Band minimum with Rashba spin–orbit coupling and a Zeeman term, in an oblique lattice with plane group p2

A spin-½ particle in the infinite plane has H = p² + 1.5 p₁σy − 1.5 p₂σx + 0.6 σz + V, where p₁ and p₂ are the components of −i∇ along ∇x and across it (on the side of ∇y), and

V = −0.6 C₁ + 0.4 C₂
C₁ = cos y
C₂ = cos(x − y)

The coordinates are the phases bᵢ·r of the cell's reciprocal basis, so ∇² = ∂x² + 0.5∂x∂y + 1.5∂y², with energies in units of ħ²b₁²/2m. Reciprocal vectors G = (h, j) have integer entries, and |G|² = h² + 0.5hj + 1.5j². Bound its least energy E₁ over all Bloch vectors. Γ is the point k = 0.

Bounds are rounded outwards (lower ones down, upper ones up), and squared distances are rounded up. Percentages come from the printed numbers.

Term by term, V ≥ v = −(0.6×1 + 0.4×1) = −1. First bound E₀, the least energy of p² + V, whose eigenfunction is positive and so fully symmetric.

function | t = p² | mean square
f₁ = 1 | 0 | 1
f₂ = cos x | 1 | 1/2
f₃ = cos y | 1.5 | 1/2
f₄ = cos(x − y) | 2 | 1/2
f₅ = cos(x − 2y) | 6 | 1/2
f₆ = cos 2y | 6 | 1/2

C₁f₁ = f₃
C₂f₁ = f₄
Vf₁ = −0.6 f₃ + 0.4 f₄
C₁f₃ = (1/2) f₁ + (1/2) f₆
C₂f₃ = (1/2) f₂ + (1/2) f₅
Vf₃ = −0.3 f₁ + 0.2 f₂ + 0.2 f₅ − 0.3 f₆

Orthogonal to f₁ and f₃, p² + V ≥ t + v ≥ 1 − 1 = 0. So E = −0.191 is a lower bound if the Schur complement of p² + V − E on f₁ and f₃ is nonnegative. Each other function lowers that by at most the product of its couplings over t + v − E, which leaves [[a, b], [b, c]], with
a = 0.191 − 0.08/1.191 ≥ 0.1238
c = 0.8455 − 0.02/0.191 − 0.065/5.191 ≥ 0.7282
b = −0.3
As a > 0 and ac ≥ b², E₀ ≥ −0.191. From above, f₁ + u f₃ has energy (−0.6 u + 0.75 u²)/(1 + 0.5 u²), and u = 0.37 gives E₀ ≤ −0.111. More functions give −0.1564 ≤ E₀ ≤ −0.1563.

Without V the least energy is min [p² − √(2.25 p² + 0.36)] = −0.7225, so E₁ ≥ −1.723. Multiplying the minimizing spinor plane wave by that eigenfunction gives E₁ ≤ E₀ − 0.7225 ≤ −0.878. Completing squares, H = (p₁ + 0.75σy)² + (p₂ − 0.75σx)² − 1.125 + 0.6σz + V. A gauge field, even a matrix one, can't bring the kinetic energy below that of the spinor's modulus, so this diamagnetic inequality gives E₁ ≥ E₀ − 1.125 − 0.6 ≥ −1.882. Or give a share s of p² to the spin terms and the rest to V, and add the two parts' least energies. These rows include the best of s = 0.1, 0.2, …, 0.9:

s | spin part ≥ | lattice part ≥ | E₁ ≥
0.5 | −1.205 | −0.289 | −1.494
0.7 | −0.916 | −0.411 | −1.327
0.9 | −0.769 | −0.641 | −1.410

V's symmetries, with the spin turned to match, leave 1/2 of the zone, a polygon with corners (3/23, −12/23), (−3/23, 12/23), (14/23, −10/23), (9/23, 10/23) and (9/23, −13/23). Keep 78 spinor waves, and use H ≥ p² − 1.5 |p| − 1.6 on the rest, with |p| ≥ |G| − max |k|, in a Schur complement at energy 0.6, to get a lower matrix. Cut the domain into cells, and let μ be the lower matrix's least eigenvalue at k, which is at most the lowest band there. For any point c, μ − |k − c|² is concave in k, so its least value at the corners bounds the whole cell. With rounded entries, eight triangles give E₁ ≥ −1.212:

corners | μ there | c | squared distance to c | least difference
(0, 0), (−3/23, 12/23), (9/46, 5/23) | −1.044, −1.092, −1.080 | (−0.07, 0.29) | 0.121, 0.078, 0.069 | −1.170
(3/23, −12/23), (0, 0), (6/23, −1/23) | −1.092, −1.044, −1.069 | (0.18, −0.29) | 0.089, 0.133, 0.108 | −1.181
(3/23, −12/23), (14/23, −10/23), (6/23, −1/23) | −1.092, −1.109, −1.069 | (0.32, −0.34) | 0.103, 0.084, 0.127 | −1.196
(3/23, −12/23), (14/23, −10/23), (9/23, −13/23) | −1.092, −1.109, −1.109 | (0.39, −0.48) | 0.076, 0.056, 0.011 | −1.168
(9/46, 5/23), (−3/23, 12/23), (9/23, 10/23) | −1.080, −1.092, −1.109 | (0.15, 0.46) | 0.085, 0.076, 0.057 | −1.168
(6/23, −1/23), (0, 0), (9/23, 10/23) | −1.069, −1.044, −1.109 | (0.22, 0.24) | 0.117, 0.162, 0.103 | −1.212
(6/23, −1/23), (1/2, 0), (9/23, 10/23) | −1.069, −1.086, −1.109 | (0.33, 0.22) | 0.119, 0.083, 0.080 | −1.189
(6/23, −1/23), (14/23, −10/23), (1/2, 0) | −1.069, −1.109, −1.086 | (0.52, −0.24) | 0.100, 0.057, 0.085 | −1.171

Ritz's value at (1/2, −1/2) gives E₁ ≤ −1.111423. The slack is the distance to the best upper bound, as a share of E₀ − E₁ ≈ 0.955. Now bisect the worst cell repeatedly, each half keeping its parent's bound if that is better. Here the corner values and distances aren't rounded.

method | E₁ ≥ | slack | time
diamagnetic | −1.882 | 81% | –
sharing, s = 0.7 | −1.327 | 23% | –
three triangles | −1.506 | 41% | 19 ms
eight triangles | −1.209 | 10% | 72 ms
30 triangles | −1.125 | 1.4% | 0.3 s
120 triangles | −1.111476 | 0.0055% | 1.2 s

So −1.111476 ≤ E₁ ≤ −1.111423. At Γ the band is at least −1.044, so the minimum isn't there. The spin terms gain between 1.32 and 1.33 times what they do without V. At other couplings:

spin–orbit terms times | E₀ − E₁ | without V | a near-best k
0.5 | [0.635, 0.636] | 0.600 | (0, 0)
1 | [0.955, 0.956] | 0.723 | (0.50, −0.50)
1.5 | [1.619, 1.620] | 1.337 | (0, 0)